Free energy of a mixed-spin Heisenberg cluster on a ring of 8

Quantum spins a, c, e, g of size 3/2 and b, d, f, h of size 1/2 have H = ΣJ S·S′ = a·b + c·d + e·f + g·h − 2 (a·h + b·c + d·e + f·g). With ħ and Boltzmann's constant 1, bound F = −T ln Z at T = 3.

Bounds are rounded outwards (lower ones down, upper ones up), and the gaps between them come from the printed numbers.

There are 4⁴ × 2⁴ = 4096 states. With X = S(S + 1) = 15/4 and 3/4, the means mₙ of Hⁿ over them are m₁ = 0, m₂ = ΣJ²XX′/3 = (4×(3/4)×(15/4) + 4×4×(3/4)×(15/4))/3 = 75/4 and, with no triangles, m₃ = −ΣJ³XX′/6 = −(4×(3/4)×(15/4) − 4×8×(3/4)×(15/4))/6 = 105/8. Exact integer traces give the next ones as 28995/32, 63465/32, 509415/8, 2114175/8.

Adding angular momenta, a·b ≥ −5/4, −2 a·h ≥ −3/2, −2 b·c ≥ −3/2, c·d ≥ −5/4, −2 d·e ≥ −3/2, e·f ≥ −5/4, −2 f·g ≥ −3/2 and g·h ≥ −5/4, so H ≥ −11. Likewise a·b ≤ 3/4, −2 a·h ≤ 5/2, −2 b·c ≤ 5/2, c·d ≤ 3/4, −2 d·e ≤ 5/2, e·f ≤ 3/4, −2 f·g ≤ 5/2 and g·h ≤ 3/4, so H ≤ 13.

Z/4096 is the mean over the spectrum of φ(x) = exp(−(1/3)x), whose derivatives alternate in sign. A Gauss, Radau or Lobatto rule replaces the spectrum by a few weighted nodes with the same first K moments. It fixes none, one or both of those two ends as nodes, and the others are the roots of an orthogonal polynomial. By Hermite's remainder it overestimates Z if it has a node at −11, and otherwise underestimates it.
K = 2: Radau gives (75/559) φ(−11) + (484/559) φ(75/44) ≈ 5.249 + 0.491, so F ≥ −30.196.
   Radau gives (676/751) φ(−75/52) + (75/751) φ(13) ≈ 1.456 + 0.001, so F ≤ −26.082.
K = 3: Lobatto gives 0.07927 φ(−11) + 0.8667 φ(195/994) + 0.05399 φ(13) ≈ 3.101 + 0.812 + 0.001, so F ≥ −29.047.
   Gauss, from the roots of 20x² − 14x − 375, gives 0.5403 φ((7 − √7549)/20) + 0.4597 φ((7 + √7549)/20) ≈ 2.046 + 0.096, so F ≤ −27.238.
K = 4: Radau, from the roots of 5864x² − 21168x − 80865, gives 0.03376 φ(−11) + 0.64934 φ(−2.3240) + 0.3169 φ(5.934) ≈ 1.3207 + 1.4090 + 0.0438, so F ≥ −28.014.
   Radau, from the roots of 7528x² + 14896x − 112065, gives 0.40279 φ(−4.9725) + 0.5757 φ(2.994) + 0.02148 φ(13) ≈ 2.1131 + 0.2122 + 0.0003, so F ≤ −27.485.
K = 5: Lobatto, from the roots of 298808x² − 224924x − 4288065, gives 0.021093 φ(−11) + 0.52316 φ(−3.4305) + 0.4421 φ(4.183) + 0.01363 φ(13) ≈ 0.8252 + 1.6415 + 0.1096 + 0.0002, so F ≥ −27.793.
   Gauss, from the roots of x³ − 2.0224x² − 46.909x + 24.796, gives 0.2439 φ(−6.195) + 0.6004 φ(0.5199) + 0.1557 φ(7.698) ≈ 1.923 + 0.505 + 0.012, so F ≤ −27.629.
K = 6: Radau, from the roots of x³ − 5.4291x² − 34.612x + 71.775, gives 0.011005 φ(−11) + 0.35241 φ(−4.8256) + 0.5317 φ(1.749) + 0.10485 φ(8.506) ≈ 0.431 + 1.760 + 0.297 + 0.006, so F ≥ −27.695.
   Radau, from the roots of x³ + 1.5409x² − 39.858x − 28.250, gives 0.1788 φ(−6.795) + 0.5599 φ(−0.6985) + 0.2541 φ(5.952) + 0.007204 φ(13) ≈ 1.722 + 0.707 + 0.035 + 9×10⁻⁵, so F ≤ −27.658.

Twenty traces took 17 s. Gaps are relative to −T ln 4096 − F, which is 2.72 at the last row's midpoint, and K = 11 is skipped.
K | F ≥ | F ≤ | gap
6 | −27.695 | −27.658 | 1.4%
7 | −27.6777 | −27.6691 | 0.32%
8 | −27.6725 | −27.6709 | 0.059%
9 | −27.67176 | −27.67145 | 0.011%
10 | −27.671567 | −27.671522 | 0.0017%
12 | −27.67154598 | −27.67154507 | 3.3×10⁻⁵%
For the lower bound at K = 6, the floor −10.17 from a certified diagonalization gives −27.690.

The susceptibility has χT = tr M²e^(−H/T)/Z, with M = ΣSᶻ. The same rules bound that trace, on the spectrum weighted by M², and it is divided by the opposite bound on Z. The mean of M² over all states is ΣX/3 = 6, that of M²H is (2/9)ΣJXX′ = −5/2, and higher powers of H give 365/4, −565/16, 14205/4, 9195/4. With K = 12:
T | F ≥ | F ≤ | χT ≥ | χT ≤
12 | −100.576 | −100.575 | 6.133 | 6.134
6 | −51.384 | −51.383 | 6.120 | 6.121
3 | −27.672 | −27.671 | 5.762 | 5.763
3/2 | −16.944 | −16.942 | 4.571 | 4.576
3/4 | −12.56 | −12.47 | 2.50 | 3.05